Ground-state bootstrap of an anharmonic well in a magnetic field

A spinless particle of unit mass and charge moves in ℝ², with ħ = 1, in a uniform field B = 4 across the plane. H = ½(p − A)² + V, with A = ½B(−y, x) and
  V = 0.5(x² − 1)² + 0.5y² + x²y².
Bound the ground energy E₀ on both sides.

Bounds, including those on trial energies, are rounded outwards (lower ones down, upper ones up). Widths, growth factors and percentages come from the printed numbers, and keep two significant digits.

Expanded,
  H = 0.5p_x² + 0.5p_y² − 2xp_y + 2yp_x + 0.5x⁴ + x²y² + x² + 2.5y² + 0.5.
Means are averaged over the symmetries (x, y) → (−x, −y); y → −y with complex conjugation. The equations of motion are
  i[H, x] = p_x + 2y
  i[H, y] = p_y − 2x
  i[H, p_x] = 2p_y − 2x³ − 2xy² − 2x
  i[H, p_y] = −2p_x − 2x²y − 5y
and stationarity gives
  O = xy: ⟨xp_y⟩ + ⟨yp_x⟩ − 2⟨x²⟩ + 2⟨y²⟩ = 0
  O = xp_x: ⟨p_x²⟩ + 2⟨xp_y⟩ + 2⟨yp_x⟩ − 2⟨x⁴⟩ − 2⟨x²y²⟩ − 2⟨x²⟩ = 0
  O = yp_y: ⟨p_y²⟩ − 2⟨xp_y⟩ − 2⟨yp_x⟩ − 2⟨x²y²⟩ − 5⟨y²⟩ = 0
No operator lowers the ground energy, so ⟨O†[H, O]⟩ ≥ 0:
  O = x − iy: −⟨xp_y⟩ + ⟨yp_x⟩ + 2⟨x²⟩ + 2⟨y²⟩ + 1 ≥ 0
  O = p_x + ip_y: −2⟨p_x²⟩ − 2⟨p_y²⟩ + 2⟨x³p_y⟩ − 2⟨x²yp_x⟩ + 2⟨xy²p_y⟩ + 2⟨xp_y⟩ − 5⟨yp_x⟩ + 4⟨x²⟩ + ⟨y²⟩ + 3.5 ≥ 0
  O = p_x − ip_y: 2⟨p_x²⟩ + 2⟨p_y²⟩ − 2⟨x³p_y⟩ + 2⟨x²yp_x⟩ − 2⟨xy²p_y⟩ − 2⟨xp_y⟩ + 5⟨yp_x⟩ + 4⟨x²⟩ + ⟨y²⟩ + 3.5 ≥ 0
  O = p_x − ix: −⟨p_x²⟩ + 2⟨xp_y⟩ − 2⟨yp_x⟩ − 2⟨x⁴⟩ − 2⟨x²y²⟩ + ⟨x²⟩ + ⟨y²⟩ + 1.5 ≥ 0
  O = p_y − iy: −⟨p_y²⟩ + 2⟨xp_y⟩ − 2⟨yp_x⟩ − 2⟨x²y²⟩ + ⟨x²⟩ − 5⟨y²⟩ + 3 ≥ 0
Products of x and p are Weyl-ordered.

The lowest Landau level and V ≥ 0 give E₀ ≥ 2. With mixed moments, H equals 2.04 + x²y² + Σ v†Gv, where the positive pivots of G's Gaussian elimination show that it is a sum of squares:
  v = (x², 1), G = [0.5, −0.506; −0.506, 0.5366], pivots ≈ 0.50, 0.025
    v†Gv = 0.5x⁴ − 1.012x² + 0.5366
  v = (p_y, ip_x, iy, x), G = [0.5, −0.4802, −1.097, −1; −0.4802, 0.5, 1, 0.9796; −1.097, 1, 2.5, 2.167; −1, 0.9796, 2.167, 2.012], pivots ≈ 0.50, 0.039, 0.019, 0.0025
    v†Gv = 0.5p_x² + 0.5p_y² − 2xp_y + 2yp_x + 2.012x² + 2.5y² − 2.0766
So E₀ ≥ 2.04.

By themselves, squares O†O with O above weight 2 add nothing, since their leading terms can't cancel. They count in the rows that impose both ⟨O†O⟩ ≥ 0 and ⟨O†[H, O]⟩ ≥ 0. The weights are 1 for x and y and 2 for each momentum. The table has the least and greatest ⟨H⟩ that the constraints allow, for all O up to a weight, from exactly checked semidefinite duals. The width between them is relative to E₀ − min V ≈ 2.47.

constraints | free moments | lower | upper | width | seconds
squares only | 9 | 2.06 | none | — | 0.04
both, weight 2 | 7 | 2.06 | 2.65 | 0.24 | 0.08
both, weight 3 | 15 | 2.4630 | 2.508 | 0.018 | 0.1
both, weight 4 | 24 | 2.469381 | 2.4713 | 7.8×10⁻⁴ | 0.3
both, weight 5 | 39 | 2.46940699 | 2.4694144 | 3.0×10⁻⁶ | 1
both, weight 6 | 55 | 2.46940715 | 2.46940716 | 4.0×10⁻⁹ | 4

A trial state with 46 oscillator states a mode gives E₀ ≤ 2.46940716. With constraints left out at weight 4, each bound's distance from the opposite end of the best interval, [2.46940715, 2.46940716], grows by the factor in brackets:

restriction | lower | upper
momenta appear in no product | 2.408 (×2300) | 2.57 (×53)
no product of two momenta | 2.4684 (×39) | 2.491 (×11)
no O above weight 2 mixes variables | 2.4634 (×230) | 2.492 (×12)
⟨O†[H, O]⟩ ≥ 0 only to weight 3, stationarity kept | 2.4630 (×240) | 2.508 (×20)
⟨O†O⟩ only to weight 3 | 2.46878 (×24) | 2.492 (×12)

With ⟨H⟩ at most the trial state's energy, the constraints bound other means, beside uncertified values.

mean of | certified at weight 4 | an optimum with squares only
L = xp_y − yp_x | [0.2300, 0.2321] | 1.33
x² + y² | [0.56493, 0.56581] | 1.15
x² − y² | [0.24871, 0.24961] | 0.87
(x² + y²)² | [0.6255, 0.6270] | not fixed

The trial states (x + iy)ᵐ exp(−(x² + y²)/4v) have energies
  m = 0: 0.25/v + 0.5 + 3.5v + 2.5v² ≤ 2.525 at v = 0.23
  m = 1: 0.5/v − 1.5 + 7v + 7.5v² ≤ 2.676 at v = 0.22
At B = 0, weight 4 and a trial state put the ground energy in [1.276274, 1.276358], so the diamagnetic shift is in [1.1930491, 1.1931332]. Keeping the zero-field state adds B²⟨x² + y²⟩/8 ≈ 1.736, which is 45% above the shift's upper bound. In other fields, at weight 4:

B | E₀ | ⟨xp_y − yp_x⟩
2 | [1.65331, 1.65398] | [0.0401, 0.0422]
6 | [3.394, 3.409] | [0.74, 1.09]
8 | [4.336, 4.360] | [1.46, 2.11]